²⁷Na in Elliott's model with spin–orbit coupling and pairing: Casimir bounds

²⁷Na is modelled as three protons and eight neutrons in the sd shell, a finite basis of six oscillator orbitals, outside ¹⁶O. In MeV,
H = −0.02 Q·Q − 0.5 Σl·s − 0.2 P,
where Q = Σ √(16π/5) r²Y₂ is Elliott's quadrupole operator within the shell (oscillator length 1), Σl·s is the spin–orbit coupling, and P is isovector pairing, which has the eigenvalue 6 on one fully coherent L = S = 0 pair. Bound the ground-state energy E.

Bounds are rounded outwards (lower ones down, upper ones up). Gaps come from the printed numbers.

E is at least the sum of the terms' separate minima, which group theory bounds. Q·Q = 4C − 3L(L + 1) ≤ 4C, with the SU(3) Casimir C = λ² + μ² + λμ + 3λ + 3μ. The orbital symmetry is a Young diagram of 11 boxes, with at most four columns (for the four spin–isospin states), the first two holding at least 8. Its greatest C comes from giving its rows to orbitals (n_z, n_x, n_y) in an extreme order, with λ = Σ(n_z − n_x) and μ = Σ(n_x − n_y). For [4 3 2 2],
4·(2,0,0) + 3·(1,1,0) + 2·(1,0,1) + 2·(0,2,0) = (13, 7, 2), so (λ, μ) = (6, 5) and C = 124.
The best eight of the twelve diagrams are:
diagram | quanta | (λ, μ) | C | −0.08 C
[4 3 2 2] | (13, 7, 2) | (6, 5) | 124 | −9.92
[4 3 2 1 1] | 4·(2,0,0) + 3·(1,1,0) + 2·(1,0,1) + (0,2,0) + (0,1,1) = (13, 6, 3) | (7, 3) | 109 | −8.72
[3 3 3 2] | 3·(2,0,0) + 3·(1,1,0) + 3·(0,2,0) + 2·(1,0,1) = (11, 9, 2) | (2, 7) | 94 | −7.52
[4 2 2 2 1] | 4·(2,0,0) + 2·(1,1,0) + 2·(1,0,1) + 2·(0,2,0) + (0,1,1) = (12, 7, 3) | (5, 4) | 88 | −7.04
[3 3 3 1 1] | 3·(2,0,0) + 3·(1,1,0) + 3·(0,2,0) + (1,0,1) + (0,1,1) = (10, 10, 2) | (0, 8) | 88 | −7.04
[4 3 1 1 1 1] | 4·(2,0,0) + 3·(1,1,0) + (1,0,1) + (0,2,0) + (0,1,1) + (0,0,2) = (12, 6, 4) | (6, 2) | 76 | −6.08
[3 3 2 2 1] | 3·(2,0,0) + 3·(1,1,0) + 2·(1,0,1) + 2·(0,2,0) + (0,1,1) = (11, 8, 3) | (3, 5) | 73 | −5.84
[4 2 2 1 1 1] | 4·(2,0,0) + 2·(1,1,0) + 2·(1,0,1) + (0,2,0) + (0,1,1) + (0,0,2) = (12, 5, 5) | (7, 0) | 70 | −5.6

Next, l·s is 1 in d5/2, 0 in s1/2 and −3/2 in d3/2. Filling in that order with protons and with neutrons, Σl·s ≤ [3·1] + [6·1 + 2·0] = 9. The SO(5) quasi-spin Casimir gives P = (11 − v)(19 − v)/8 + [t(t + 1) − T(T + 1)]/2, when v nucleons of isospin t are unpaired. For T ≥ 5/2, its greatest values are 37/2 at (v, t, T) = (1, 1/2, 5/2), 15 at (1, 1/2, 7/2), 27/2 at (3, 3/2, 5/2), 12 at (3, 1/2, 5/2) and 21/2 at (1, 1/2, 9/2). Together, E ≥ −9.92 − 0.5·9 − 0.2·(37/2) = −18.12 MeV.

The density-matrix conditions DQG (⟨O†O⟩ ≥ 0 for O quadratic in the nucleon operators) and T1, T2 (⟨O†O + OO†⟩ ≥ 0 for cubic O), averaged over isospin with ⟨T²⟩ ≥ 35/4, treat the terms together. The caps Q·Q ≤ 496, Σl·s ≤ 9 and P ≤ 37/2 can be added to them. Gaps to the best upper bound are shares of the quadrupole energy's cap, 9.92 MeV, and the relaxations' means are uncertified.
method | bound | gap | ⟨Q·Q⟩ | ⟨Σl·s⟩ | ⟨P⟩ | time
separate minima | ≥ −18.12 | 57% | – | – | – | –
DQG | ≥ −21.57 | 91% | 851.74 | 0.58 | 21.19 | 90 ms
DQG, caps | ≥ −16.50 | 40% | 496.00 | 5.91 | 18.12 | 90 ms
DQG, T1, T2 | ≥ −15.14 | 27% | 508.57 | 3.58 | 15.88 | 0.9 s
DQG, T1, T2, caps | ≥ −15.12 | 26% | 496.00 | 3.94 | 16.15 | 0.9 s
Hartree–Fock | ≤ −10.82 | – | 388.41 | 3.53 | 6.49 | 0.2 s
diagonalization | ≤ −12.51 | – | 438.83 | 3.43 | 10.12 | 1 s

The DQG optimum exceeds Q·Q's cap by 355.74 and P's cap by 2.69. Adding one cap alone raises its bound to −16.50 for Q·Q and −21.16 for P, and the other changes nothing to these digits. With T1 and T2, the optimum exceeds Q·Q's cap by 12.57. Bounding only the mean of T² admits states of lower isospin, for which these caps needn't hold. In the best trial state, the terms fall short of their caps by 0.02·(496 − 438.83) ≈ 1.14 MeV (Q·Q), 0.5·(9 − 3.43) ≈ 2.79 MeV (Σl·s) and 0.2·(18.5 − 10.12) ≈ 1.68 MeV (P). In all, −15.12 ≤ E ≤ −12.51 MeV, with the lower bound from the row for DQG, T1, T2 and caps, whose own certificate isn't printed. Since no other term can pass its cap, the ground state has ⟨Q·Q⟩ ≥ (12.51 − 0.5·9 − 0.2·(37/2))/0.02 ≥ 215.